Building a superpotential for a Molière-type screened nucleus, one function at a time

In the continuum in three dimensions, H = −½∇² + V(r) in atomic units, with V(r) = −25(0.35e^(−r) + 0.55e^(−4r) + 0.1e^(−20r))/r. Bound the lowest level E with ℓ = 0 and with ℓ = 1 by factorizing H. Errors are relative to the binding energy.

Bounds are rounded outwards (lower ones down, upper ones up). Errors come from the printed numbers, unless stated otherwise; those marked "under" are worst cases, rounded up.

For ℓ = 0 and any φ(r), let A = d/dr − 1/r + φ. On reduced radial functions H = ½A†A + L, where L = V + ½(φ′ + 2φ/r − φ²), so E ≥ inf L (Barta), as A†A ≥ 0. If the solution of Au = 0 has a finite norm and energy, it gives the upper bound ⟨L⟩. Maximizing inf L is a convex problem. Of 27 candidate terms, each step adds the one that does best and can be rounded and proved in interval arithmetic, with near ties going to the shorter formula. A few of the others, picked by rank, are compared with it, using unrounded and uncertified optima. The tables give each step's bounds, L at a few radii, and the time to round and prove the lower bound. Errors are measured from the middle of the node count's interval.

1. Alone, 1/(0.2 + r) leaves an error of 21%. Using e^(−5r) instead would make it 1.2 times as large, and using a constant instead would make it 1.9 times as large. With φ = 6/(0.2 + r), L = 6/(r(0.2 + r)) − 21/(0.2 + r)² − 8.75e^(−r)/r − 13.75e^(−4r)/r − 2.5e^(−20r)/r ≥ −271, tightest at r ≈ 0.040. Here u = r (0.2 + r)⁻⁶.
2. Adding a constant removes 98% of the error. That gain would be 97% as large with r/(0.04 + r²), 95% with e^(−10r) and under 1% with 1/r. With φ = 0.765/(0.2 + r) + 21.23, L = 21.23/r − 225.35645 + 0.765/(r(0.2 + r)) − 16.24095/(0.2 + r) − 0.6751125/(0.2 + r)² − 8.75e^(−r)/r − 13.75e^(−4r)/r − 2.5e^(−20r)/r ≥ −225.52, tightest at r ≈ 0.035. Here u = r (0.2 + r)^(−0.765) exp(−21.23r).
3. Adding r/(0.04 + r²) removes 92% of the error. That gain would be 98% as large with r e^(−25r²), 86% with e^(−10r) and under 1% with 1/r. With φ = 0.78/(0.2 + r) + 21.101 + 0.0815r/(0.04 + r²), φ′ = −19.5/(1 + 5r)² − 2.0375(1 + 5r)(5r − 1)/(1 + 25r²)² and L ≥ −224.74, tightest at r ≈ 0.010 and 0.071.
4. Adding r e^(−100r²) removes 65% of the error. That gain would be 98% as large with r/√(0.01 + r²). With φ = 0.761/(0.2 + r) + 21.198 + 0.078r/(0.04 + r²) − 0.38r e^(−100r²), φ′ = −0.761/(0.2 + r)² − 1.95(1 + 5r)(5r − 1)/(1 + 25r²)² + (76r² − 0.38)e^(−100r²) and L ≥ −224.698, tightest at r ≈ 0.027 and 0.095.
5. Adding r e^(−25r²) removes 67% of the error. That gain would be 77% as large with r/(0.01 + r²). With φ = 0.761/(0.2 + r) + 21.197 + 0.144r/(0.04 + r²) − 0.34r e^(−100r²) − 1.652r e^(−25r²), φ′ = −0.761/(0.2 + r)² − 3.6(1 + 5r)(5r − 1)/(1 + 25r²)² + (68r² − 0.34)e^(−100r²) + 1.652(50r² − 1)e^(−25r²) and L ≥ −224.6831, tightest at r ≈ 0.024 and 0.094.

A validated node count gives −224.675774 < E < −224.675772.
step | lower | error | upper | error | L(0.007) | L(0.027) | L(0.055) | L(0.098) | L(0.2) | time
1 | −271 | 21% | −218.1 | 2.9% | 189 | −255 | −261 | −210 | −123 | 10 ms
2 | −225.52 | 0.38% | −224.6734 | 0.0011% | −220.58 | −225.42 | −225.22 | −223.98 | −221.41 | 50 ms
3 | −224.74 | 0.029% | −224.67564 | 0.000059% | −224.726 | −224.707 | −224.728 | −224.684 | −223.50 | 0.1 s
4 | −224.698 | 0.0099% | −224.675748 | 0.000011% | −224.505 | −224.697 | −224.688 | −224.697 | −224.131 | 90 ms
5 | −224.6831 | 0.0033% | −224.6757726 | under 7×10⁻⁷% | −224.573 | −224.6823 | −224.6780 | −224.6829 | −224.6097 | 0.2 s

Refitting without one term multiplies the final unrounded error by 13000 (1/(0.2 + r)), 190 (a constant), 5.5 (r/(0.04 + r²)), 6.0 (r e^(−100r²)) and 3.1 (r e^(−25r²)). At step 3 the dual optimum (uncertified), the lowest-energy distribution that these terms can't rule out, puts probabilities 0.145 and 0.855 at r ≈ 0.0126 and 0.0672. Its ⟨r⟩ ≈ 0.0593 and ⟨V⟩ ≈ −518 compare with the true 0.0624 and −519.

For ℓ = 1, L = V + ½(φ′ + 4φ/r − φ²).

1. Alone, 1/(1 + r) leaves an error of 7.4%. Using e^(−r) instead would make it 1.4 times as large, and using 1/√r instead would make it 9.1 times as large. With φ = 12.5/(1 + r), L = 25/(r(1 + r)) − 84.375/(1 + r)² − 8.75e^(−r)/r − 13.75e^(−4r)/r − 2.5e^(−20r)/r ≥ −21.6, tightest at r ≈ 0.24. Here u = r² (1 + r)^(−25/2).
2. Adding r e^(−25r²) removes 64% of the error. That gain would be 38% as large with r/(0.0025 + r²). With φ = 12.8/(1 + r) − 5.3r e^(−25r²), L = 25.6/(r(1 + r)) − 88.32/(1 + r)² − 8.75e^(−r)/r − 13.75e^(−4r)/r − 2.5e^(−20r)/r − 13.25e^(−25r²) + 67.84r e^(−25r²)/(1 + r) − 14.045r²e^(−50r²) + 132.5r²e^(−25r²) ≥ −20.64, tightest at r ≈ 0.15 and 0.34. Here u = r² (1 + r)^(−12.8) exp(−0.106e^(−25r²)).
3. Adding r e^(−20r) removes 47% of the error. That gain would be about as large with r/(0.0025 + r²). With φ = 12.6/(1 + r) − 3.7r e^(−25r²) − 11.9r e^(−20r), φ′ = −12.6/(1 + r)² + (185r² − 3.7)e^(−25r²) + (238r − 11.9)e^(−20r) and L ≥ −20.39, tightest at r ≈ 0.14 and 0.30.

A validated node count gives −20.1031 < E < −20.1030.
step | lower | error | upper | error | L(0.05) | L(0.14) | L(0.24) | L(0.38) | L(0.7) | time
1 | −21.6 | 7.4% | −20.045 | 0.29% | −10.4 | −19.8 | −21.6 | −20.3 | −15.6 | 10 ms
2 | −20.64 | 2.7% | −20.078 | 0.12% | −11.63 | −20.61 | −20.39 | −20.56 | −16.45 | 30 ms
3 | −20.39 | 1.4% | −20.067 | 0.18% | −20.32 | −20.37 | −20.34 | −20.11 | −15.87 | 60 ms

At step 3 the dual optimum (uncertified), the lowest-energy distribution that these terms can't rule out, puts probabilities 0.015, 0.320 and 0.665 at r ≈ 0.0456, 0.128 and 0.304. Its ⟨r⟩ ≈ 0.244 and ⟨V⟩ ≈ −70.2 compare with the true 0.257 and −70.5.

These factorizations alone put the excitation energy between 204.28 and 204.61.